Chiral Rabi model with a Kerr term and a cross-Kerr term: lowest level of a sector

A doublet (σz = ±1, σ₊ = σ₋† = |↑⟩⟨↓|) couples to untruncated oscillators a and b. In units of a's quantum,
H = a†a + b†b + 0.1a†²a² + 0.25a†a b†b + 0.6(aσ₊ + a†σ₋) + 0.6(b†σ₊ + bσ₋).
Enclose the lowest energy E among the states that H connects to |0,0,↓⟩ (no quanta in a, none in b).

Bounds are rounded outwards (lower ones down, upper ones up). Gaps, misses and percentage errors come from the printed numbers.

aσ₊ annihilates |0,0,↓⟩, and b†σ₊ and a†σ₋ alternately generate |0,0,↓⟩, |0,1,↑⟩, |1,1,↓⟩, |1,2,↑⟩, |2,2,↓⟩, …. In this chain d(n) = ⟨n|H|n⟩ and β(n) = ⟨n−1|H|n⟩², counting sites from 0.
|j,j,↓⟩: d(2j) = j + j + 0.1j(j−1) + 0.25j² = 0.35j² + 1.9j, β(2j) = 0.36j.
|j,j+1,↑⟩: d(2j+1) = j + (j+1) + 0.1j(j−1) + 0.25j(j+1) = 0.35j² + 2.15j + 1, β(2j+1) = 0.36(j+1).
Thus d = 0, 1, 2.25, 3.5, 5.2, 6.7, 8.85, 10.6, … and β = 0, 0.36, 0.36, 0.72, 0.72, 1.08, 1.08, 1.44, ….

For any weight q > 0, a link can lower the energy by at most qψ(n)² + (β/q)ψ(n−1)², by a completed square. So H ≥ diag R, with R(n) = d(n) − q(n) − β(n+1)/q(n+1) and q(0) = 0. The weights q(2j) = j and q(2j+1) = j+1 give
R(2j) = 0.35j² + 1.9j − j − 0.36 = 0.35j² + 0.9j − 0.36,
R(2j+1) = 0.35j² + 2.15j + 1 − (j+1) − 0.36 = 0.35j² + 1.15j − 0.36.
So R = −0.36, −0.36, 0.89, 1.14, 2.84, … and E ≥ R(0) = −0.36.

Now keep sites 0 to 3 exact. For the tail, q(2j) = 1.6j and q(2j+1) = 1.6(j+1) give
R(2j) = 0.35j² + 1.9j − 1.6j − 0.225 = 0.35j² + 0.3j − 0.225,
R(2j+1) = 0.35j² + 2.15j + 1 − 1.6(j+1) − 0.225 = 0.35j² + 0.55j − 0.825.
Beyond site 3, R(n) ≥ R(5) = 1.675 ≥ x = −0.312, so there the pivots of H − x, eliminated inwards by p(n) = d(n) − x − β(n+1)/p(n+1), are at least q(n). From q(4) = 3.2, rounding down:
p(3): 3.812 − 0.72/3.2 → 3.587
p(2): 2.562 − 0.72/3.587 → 2.361
p(1): 1.312 − 0.36/2.361 → 1.159
p(0): 0.312 − 0.36/1.159 → 0.001
All are positive, so E ≥ −0.312. The state ψ = (50, −26, 7, −1) has Σψ² = 3226 and Σdψ² = 676 + 110.25 + 3.5 = 789.75, and the links subtract 2(1300√0.36 + 182√0.36 + 7√0.72) ≥ 1790.2, so ⟨H⟩ ≤ (789.75 − 1790.2)/3226 ≤ −0.31.

The coupling lowers the level by S = d(0) − E ≈ 0.311. Each row is a separate certificate, whose pivots keep more digits than the worked ones.
last site kept | lower (pivots) | upper (chain cut there) | gap/S | time
1 | −0.327 | −0.281 | 0.15 | 2 ms
2 | −0.3112 | −0.3083 | 0.0093 | 2 ms
3 | −0.31081 | −0.31064 | 5.5e-4 | 4 ms
4 | −0.3107438 | −0.3107397 | 1.3e-5 | 4 ms
5 | −0.310742513 | −0.310742420 | 3.0e-7 | 4 ms

The bound −0.36 misses by 16% of S, of which 36% is ⟨R⟩ − R(0) and 64% the dropped squares. Uncertified, ⟨a†a⟩ ≈ 0.0142, ⟨b†b⟩ ≈ 0.223 and ⟨σz⟩ ≈ −0.582.

Second-order perturbation theory about site 0 gives 0 − 0.36/1 ≈ −0.360, which is too low by 16% of S. Fourth order adds (0.36/1²)(0.36/1 − 0.36/2.25) ≈ 0.072, and the sum, −0.288, is too high by 7.3% of S.

With the couplings scaled by λ, new round weights, and the miss and S taken from each row's upper bound:
λ | bound from the least R | E | its miss/S
0.25 | −0.022500 | [−0.022228, −0.022227] | 1.2%
0.5 | −0.09000 | [−0.08600, −0.08599] | 4.7%
1.5 | −0.6550 | [−0.6255, −0.6254] | 4.7%
2 | −1.110 | [−1.004, −1.003] | 11%
3 | −2.096 | [−1.914, −1.913] | 9.6%